Three-index inequalities that P, Q and G leave violated: NiF⁺ at 2.00 Å (singlet), in 6-31G

NiF⁺, with its nuclei 2.00 Å apart along z. We keep 16 electrons in 26 localized RHF/6-31G orbitals, and freeze 20 core electrons. Filled in Hartree–Fock: 1 = dyz(Ni), 2 = dxz(Ni), 3 = dxy(Ni), 4 = dx²−y²(Ni), 5 = σ(Ni–F), 6 = s(F), 7 = px(F), 8 = py(F). Empty: 9 = sd(Ni), 10 = σ*(Ni–F). Outer (empty, and beyond the valence shells): 11–22 = s, px, py, pz, px′, py′, pz′, dxy, dyz, dz², dxz, dx²−y² on Ni; 23–26 = s, px, py, pz on F.

H is the Hamiltonian in these orbitals, defined by its integrals rounded to doubles, and E₀ is its lowest singlet energy, in this finite basis and not the continuum. Energies are in millihartree, measured from the Hartree–Fock energy, rounded to −1605.62046 hartree. Hartree–Fock means the solution that our iterations reach, which need not be the lowest. Bounds are proved, rounding errors included, and other numbers are only computed. The bounds are rounded outwards, and the windows between them come from the printed numbers. A solve can stop short of its optimum, usually by under 0.1 millihartree, so two solves of the same program can differ slightly.

A lower bound L comes from a semidefinite program that writes H − L as a sum of squares, plus terms that vanish at this electron number and spin. The P, Q and G conditions supply the squares O†O in which O is a sum of terms a_p a_q (P), of terms a†_p a†_q (Q), or of terms a†_p a_q and a constant (G). The T2′ condition supplies (C + u)†(C + u) + (C + v)(C + v)†, whose three-body parts cancel. Here C is a sum of cubic terms a†_p a_q a_r, and u and v are sums of single annihilators. The T1 condition supplies C†C + CC† with C a sum of terms a_p a_q a_r. For a singlet, T1 and T2′ each split by the spin of C, into a doublet and a quartet part. The quartet part of T2′ has no u or v, so it is plain T2. The dual program minimizes the energy over one- and two-electron density matrices that give the vanishing terms a zero mean and no allowed square a negative one. No real state need have these relaxed density matrices. A square's mean is a quadratic form in its coefficients, so each condition says that this form's matrix has no negative eigenvalue. To write it, we normal-order the terms with respect to Hartree–Fock, and count distinct products of spin-orbital operators as orthonormal.

An upper bound comes from a trial state, for which we try two or more choices of orbitals and starting point, suggested by a rough solve with the whole T2′ doublet, and keep the most promising. Apart from the bound, we compute the state's second-order perturbation correction, from a random sample of its terms if there are too many to sum.

A selected-CI trial state of about 2 million determinants in localized orbitals gives E₀ ≤ −311.0, and second-order perturbation theory would lower its energy by 0.65. P, Q and G give E₀ ≥ −403.5, so the window between the bounds is 92.5 wide.

We show by hand that no state has the relaxed density matrices of P, Q and G. Any C that is cubic in creators and annihilators has {C†, C} = C†C + CC† ≥ 0, and this anticommutator is at most a two-electron operator. To find short C that violate it, we take the terms that weigh most in the lowest eigenvectors of the T1 and T2 matrices, up to 900 for each spin and symmetry, and run a beam search over sums of up to four of them. Here are a few, picked for both violation and variety, with their coefficients rounded to integers. Spin orbitals are written as an orbital's number and a spin, n is a†a, and means are in thousandths. Everything is real, so ⟨{B†, A}⟩ = ⟨{A†, B}⟩.

Inequality 1 is of type T1, on 1 = dyz(Ni), 8 = py(F) and 25 = outer py(F).
Let C = a25↑ a8↑ a1↑.
{C†, C} = 1 − n1↑ − n8↑ − n25↑ + n1↑ n8↑ + n1↑ n25↑ + n8↑ n25↑
operator | trial state | relaxed
n1↑ | 990.2 | 839.2
n8↑ | 987.6 | 900.1
n25↑ | 8.1 | 10.2
n1↑ n8↑ | 977.9 | 740.2
n1↑ n25↑ | 8.0 | 2.3
n8↑ n25↑ | 0.6 | 0.5
At the relaxed density matrices:
⟨{C†, C}⟩ = 1000 − 839.2 − 900.1 − 10.2 + 740.2 + 2.3 + 0.5 = −6.5
That is negative, where the trial state gives 0.6. Imposing T1 on this triple of orbitals, with every choice of spins, raises the lower bound by 0.10.

Inequality 2 is of type T1, on 7 = px(F), 8 = py(F) and 25 = outer py(F).
Let A = a25↑ a8↑ a7↓ and B = a8↑ a7↑ a25↓.
{A†, A} = 1 − n8↑ − n25↑ − n7↓ + n8↑ n25↑ + n7↓ n8↑ + n7↓ n25↑
{B†, B} = 1 − n7↑ − n8↑ − n25↓ + n7↑ n8↑ + n7↑ n25↓ + n8↑ n25↓
{A†, B} = −a†25↑ a†7↓ a25↓ a7↑
operator | trial state | relaxed
n8↑ | 987.6 | 900.1
n25↑ | 8.1 | 10.2
n7↓ | 987.6 | 900.1
n8↑ n25↑ | 0.6 | 0.5
n7↓ n8↑ | 976.9 | 802.3
n7↓ n25↑ | 6.7 | 5.2
a†25↑ a†7↓ a25↓ a7↑ | −0.4 | −2.3
n7↑ | 987.6 | 900.1
n25↓ | 8.1 | 10.2
n7↑ n8↑ | 976.3 | 801.0
n7↑ n25↓ | 6.7 | 5.2
n8↑ n25↓ | 5.3 | 3.5
At the relaxed density matrices:
⟨{A†, A}⟩ = 1000 − 900.1 − 10.2 − 900.1 + 0.5 + 802.3 + 5.2 = −2.4
⟨{B†, B}⟩ = 1000 − 900.1 − 900.1 − 10.2 + 801.0 + 5.2 + 3.5 = −0.7
⟨{A†, B}⟩ = 2.3
Take C = A − B. Then ⟨{C†, C}⟩ = −2.4 − 0.7 − 2·2.3 = −7.7.
That is negative, where the trial state gives 5.1. Imposing T1 on these triples of orbitals, with every choice of spins, raises the lower bound by 0.29.

Inequality 3 is of type T1, on 2 = dxz(Ni), 7 = px(F), 12 = outer px(Ni) and 24 = outer px(F).
Let A = a24↑ a7↑ a2↑ and B = a12↑ a7↑ a2↑.
{A†, A} = 1 − n2↑ − n7↑ − n24↑ + n2↑ n7↑ + n2↑ n24↑ + n7↑ n24↑
{B†, B} = 1 − n2↑ − n7↑ − n12↑ + n2↑ n7↑ + n2↑ n12↑ + n7↑ n12↑
{A†, B} = −a†24↑ a12↑ + n2↑ a†24↑ a12↑ + n7↑ a†24↑ a12↑
operator | trial state | relaxed
n2↑ | 990.2 | 839.2
n7↑ | 987.6 | 900.1
n24↑ | 8.1 | 10.2
n2↑ n7↑ | 977.9 | 740.2
n2↑ n24↑ | 8.0 | 2.3
n7↑ n24↑ | 0.6 | 0.5
a†24↑ a12↑ | 3.7 | 4.2
n2↑ a†24↑ a12↑ | 3.6 | 1.3
n7↑ a†24↑ a12↑ | 0.2 | 0.1
n12↑ | 4.1 | 5.5
n2↑ n12↑ | 3.9 | 2.2
n7↑ n12↑ | 0.6 | 0.9
At the relaxed density matrices:
⟨{A†, A}⟩ = 1000 − 839.2 − 900.1 − 10.2 + 740.2 + 2.3 + 0.5 = −6.5
⟨{B†, B}⟩ = 1000 − 839.2 − 900.1 − 5.5 + 740.2 + 2.2 + 0.9 = −1.5
⟨{A†, B}⟩ = −4.2 + 1.3 + 0.1 = −2.8
Take C = 2A + B. Then ⟨{C†, C}⟩ = −4·6.5 − 1.5 − 4·2.8 = −38.7.
That is negative, where the trial state gives 3.3. Imposing T1 on these triples of orbitals, with every choice of spins, raises the lower bound by 0.12.

Inequality 4 is of type T1, on 7 = px(F), 8 = py(F), 12 = outer px(Ni) and 24 = outer px(F).
Let A = a24↑ a7↑ a8↓ and B = a12↑ a7↑ a8↓.
{A†, A} = 1 − n7↑ − n24↑ − n8↓ + n7↑ n24↑ + n7↑ n8↓ + n8↓ n24↑
{B†, B} = 1 − n7↑ − n12↑ − n8↓ + n7↑ n12↑ + n7↑ n8↓ + n8↓ n12↑
{A†, B} = −a†24↑ a12↑ + n7↑ a†24↑ a12↑ + n8↓ a†24↑ a12↑
operator | trial state | relaxed
n7↑ | 987.6 | 900.1
n24↑ | 8.1 | 10.2
n8↓ | 987.6 | 900.1
n7↑ n24↑ | 0.6 | 0.5
n7↑ n8↓ | 976.9 | 802.3
n8↓ n24↑ | 6.7 | 5.2
a†24↑ a12↑ | 3.7 | 4.2
n7↑ a†24↑ a12↑ | 0.2 | 0.1
n8↓ a†24↑ a12↑ | 3.2 | 2.2
n12↑ | 4.1 | 5.5
n7↑ n12↑ | 0.6 | 0.9
n8↓ n12↑ | 3.9 | 2.4
At the relaxed density matrices:
⟨{A†, A}⟩ = 1000 − 900.1 − 10.2 − 900.1 + 0.5 + 802.3 + 5.2 = −2.4
⟨{B†, B}⟩ = 1000 − 900.1 − 5.5 − 900.1 + 0.9 + 802.3 + 2.4 = −0.1
⟨{A†, B}⟩ = −4.2 + 0.1 + 2.2 = −1.9
Take C = A + B. Then ⟨{C†, C}⟩ = −2.4 − 0.1 − 2·1.9 = −6.3.
That is negative, where the trial state gives 2.4. Imposing T1 on these triples of orbitals, with every choice of spins, raises the lower bound by 0.35.

Inequality 5 is of type T2, on 5 = σ(Ni–F) and 6 = s(F).
Let A = a†6↓ a6↑ a5↑ and B = a†5↓ a6↑ a5↑.
{A†, A} = n6↓ + n5↑ n6↑ − n5↑ n6↓ − n6↑ n6↓
{B†, B} = n5↓ + n5↑ n6↑ − n5↑ n5↓ − n5↓ n6↑
{A†, B} = a†5↓ a6↓ − n5↑ a†5↓ a6↓ − n6↑ a†5↓ a6↓
operator | trial state | relaxed
n6↓ | 987.02 | 985.42
n5↑ n6↑ | 922.29 | 922.52
n5↑ n6↓ | 924.71 | 924.31
n6↑ n6↓ | 975.84 | 977.80
a†5↓ a6↓ | 21.97 | 21.29
n5↑ a†5↓ a6↓ | 15.71 | 19.21
n6↑ a†5↓ a6↓ | 20.41 | 19.80
n5↓ | 934.66 | 935.74
n5↑ n5↓ | 893.88 | 888.96
n5↓ n6↑ | 924.71 | 924.31
At the relaxed density matrices:
⟨{A†, A}⟩ = 985.42 + 922.52 − 924.31 − 977.80 = 5.83
⟨{B†, B}⟩ = 935.74 + 922.52 − 888.96 − 924.31 = 44.99
⟨{A†, B}⟩ = 21.29 − 19.21 − 19.80 = −17.72
Take C = 3A + B. Then ⟨{C†, C}⟩ = 9·5.83 + 44.99 − 6·17.72 = −8.86.
That is negative, where the trial state gives 32.30. Imposing T2′ on these triples of orbitals, with every choice of spins and any u and v, raises the lower bound by 0.10.

Inequality 6 is of type T2, on 1 = dyz(Ni), 5 = σ(Ni–F), 6 = s(F), 8 = py(F), 23 = outer s(F) and 25 = outer py(F).
Let A = a†23↑ a25↑ a1↑, B = a†6↑ a8↑ a1↑ and D = a†5↑ a8↑ a1↑.
{A†, A} = n23↑ − n1↑ n23↑ + n1↑ n25↑ − n23↑ n25↑
{B†, B} = n6↑ − n1↑ n6↑ + n1↑ n8↑ − n6↑ n8↑
{D†, D} = n5↑ − n1↑ n5↑ + n1↑ n8↑ − n5↑ n8↑
{A†, B} = a†6↑ a†25↑ a23↑ a8↑
{A†, D} = a†5↑ a†25↑ a23↑ a8↑
{B†, D} = a†5↑ a6↑ − n1↑ a†5↑ a6↑ − n8↑ a†5↑ a6↑
operator | trial state | relaxed
n23↑ | 4.82 | 7.48
n1↑ n23↑ | 4.77 | 4.82
n1↑ n25↑ | 7.96 | 2.30
n23↑ n25↑ | 0.23 | 1.56
a†6↑ a†25↑ a23↑ a8↑ | −4.42 | −5.09
a†5↑ a†25↑ a23↑ a8↑ | −0.89 | −1.39
n6↑ | 987.02 | 985.42
n1↑ n6↑ | 977.38 | 828.48
n1↑ n8↑ | 977.94 | 740.19
n6↑ n8↑ | 975.17 | 887.04
a†5↑ a6↑ | 21.97 | 21.29
n1↑ a†5↑ a6↑ | 21.60 | 15.38
n8↑ a†5↑ a6↑ | 21.32 | 20.98
n5↑ | 934.66 | 935.74
n1↑ n5↑ | 925.94 | 794.41
n5↑ n8↑ | 924.41 | 838.55
At the relaxed density matrices:
⟨{A†, A}⟩ = 7.48 − 4.82 + 2.30 − 1.56 = 3.40
⟨{B†, B}⟩ = 985.42 − 828.48 + 740.19 − 887.04 = 10.09
⟨{D†, D}⟩ = 935.74 − 794.41 + 740.19 − 838.55 = 42.97
⟨{A†, B}⟩ = −5.09
⟨{A†, D}⟩ = −1.39
⟨{B†, D}⟩ = 21.29 − 15.38 − 20.98 = −15.07
Take C = 3A + 3B + D. Then ⟨{C†, C}⟩ = 9·3.40 + 9·10.09 + 42.97 − 18·5.09 − 6·1.39 − 6·15.07 = −26.00.
That is negative, where the trial state gives 33.36. Imposing T2′ on these triples of orbitals, with every choice of spins and any u and v, raises the lower bound by 0.02.

Inequality 7 is of type T1, on 1 = dyz(Ni), 8 = py(F), 13 = outer py(Ni) and 25 = outer py(F).
Let A = a25↑ a8↑ a1↓, B = a25↑ a1↑ a8↓, D = a8↑ a1↑ a25↓ and F = a8↑ a1↑ a13↓.
{A†, A} = 1 − n8↑ − n25↑ − n1↓ + n8↑ n25↑ + n1↓ n8↑ + n1↓ n25↑
{B†, B} = 1 − n1↑ − n25↑ − n8↓ + n1↑ n25↑ + n1↑ n8↓ + n8↓ n25↑
{D†, D} = 1 − n1↑ − n8↑ − n25↓ + n1↑ n8↑ + n1↑ n25↓ + n8↑ n25↓
{F†, F} = 1 − n1↑ − n8↑ − n13↓ + n1↑ n8↑ + n1↑ n13↓ + n8↑ n13↓
{A†, B} = a†8↑ a†1↓ a8↓ a1↑
{A†, D} = −a†25↑ a†1↓ a25↓ a1↑
{A†, F} = −a†25↑ a†1↓ a13↓ a1↑
{B†, D} = a†25↑ a†8↓ a25↓ a8↑
{B†, F} = a†25↑ a†8↓ a13↓ a8↑
{D†, F} = −a†25↓ a13↓ + n1↑ a†25↓ a13↓ + n8↑ a†25↓ a13↓
operator | trial state | relaxed
n8↑ | 987.6 | 900.1
n25↑ | 8.1 | 10.2
n1↓ | 990.2 | 839.2
n8↑ n25↑ | 0.6 | 0.5
n1↓ n8↑ | 978.1 | 769.6
n1↓ n25↑ | 8.0 | 5.4
a†8↑ a†1↓ a8↓ a1↑ | 0.1 | 29.4
a†25↑ a†1↓ a25↓ a1↑ | 0.1 | 3.1
a†25↑ a†1↓ a13↓ a1↑ | 0.0 | 1.5
n1↑ | 990.2 | 839.2
n8↓ | 987.6 | 900.1
n1↑ n25↑ | 8.0 | 2.3
n1↑ n8↓ | 978.1 | 769.6
n8↓ n25↑ | 5.3 | 3.5
a†25↑ a†8↓ a25↓ a8↑ | 4.7 | 3.0
a†25↑ a†8↓ a13↓ a8↑ | 2.6 | 1.3
n25↓ | 8.1 | 10.2
n1↑ n8↑ | 977.9 | 740.2
n1↑ n25↓ | 8.0 | 5.4
n8↑ n25↓ | 5.3 | 3.5
a†25↓ a13↓ | 3.7 | 4.2
n1↑ a†25↓ a13↓ | 3.6 | 2.8
n8↑ a†25↓ a13↓ | 2.8 | 1.4
n13↓ | 4.1 | 5.5
n1↑ n13↓ | 4.0 | 3.9
n8↑ n13↓ | 3.7 | 1.5
At the relaxed density matrices:
⟨{A†, A}⟩ = 1000 − 900.1 − 10.2 − 839.2 + 0.5 + 769.6 + 5.4 = 26.0
⟨{B†, B}⟩ = 1000 − 839.2 − 10.2 − 900.1 + 2.3 + 769.6 + 3.5 = 25.9
⟨{D†, D}⟩ = 1000 − 839.2 − 900.1 − 10.2 + 740.2 + 5.4 + 3.5 = −0.4
⟨{F†, F}⟩ = 1000 − 839.2 − 900.1 − 5.5 + 740.2 + 3.9 + 1.5 = 0.8
⟨{A†, B}⟩ = 29.4
⟨{A†, D}⟩ = −3.1
⟨{A†, F}⟩ = −1.5
⟨{B†, D}⟩ = 3.0
⟨{B†, F}⟩ = 1.3
⟨{D†, F}⟩ = −4.2 + 2.8 + 1.4 = 0.0
Take C = 2A − 2B + 2D + F. Then ⟨{C†, C}⟩ = 4·26.0 + 4·25.9 − 4·0.4 + 0.8 − 8·29.4 − 8·3.1 − 4·1.5 − 8·3.0 − 4·1.3 + 4·0.0 = −88.4.
That is negative, where the trial state gives 11.3. Imposing T1 on these triples of orbitals, with every choice of spins, raises the lower bound by 0.12.

Now we try longer operators. For each condition below we find the lowest eigenvector of its whole matrix at the relaxed density matrices of P, Q and G. We rank its cubic terms by their squared coefficient times their diagonal element's height above that eigenvalue. We take the highest, with every choice of spins on the same orbitals, and impose the condition on those alone, with any u and v for T2′. The eigenvalues are those of that smaller matrix, in thousandths. A negative eigenvalue is a violation, and any above −0.05 is shown as 0.

T1 quartet:
cubic terms | lowest eigenvalue | fifth | E₀ ≥ | gain
10 | −8.5 | 0 | −403.2 | 0.3
30 | −9.2 | −1.7 | −403.1 | 0.4
100 | −9.4 | −2.2 | −403.1 | 0.4
300 | −9.4 | −3.1 | −403.1 | 0.4
1000 | −9.4 | −8.0 | −401.2 | 2.3
2600 (all) | −9.4 | −8.6 | −398.1 | 5.4

T2 quartet:
cubic terms | lowest eigenvalue | fifth | E₀ ≥ | gain
10 | −2.9 | 0 | −402.7 | 0.8
30 | −3.4 | 0 | −402.4 | 1.1
100 | −4.1 | 0 | −402.0 | 1.5
300 | −4.5 | −1.5 | −401.5 | 2.0
1000 | −4.6 | −3.1 | −399.2 | 4.3
3000 | −4.6 | −3.9 | −395.4 | 8.1
8450 (all) | −4.6 | −4.4 | −392.2 | 11.3

T2′ doublet:
cubic terms | lowest eigenvalue | fifth | E₀ ≥ | gain
15 | 0 | 0 | −403.5 | 0.0
51 | −0.8 | 0 | −403.5 | 0.0
143 | −16.1 | 0 | −402.7 | 0.8
423 | −28.0 | −4.3 | −397.6 | 5.9
1397 | −33.6 | −8.1 | −383.3 | 20.2
3560 | −34.6 | −13.3 | −370.5 | 33.0
17576 (all) | −34.6 | −19.1 | −341.2 | 62.3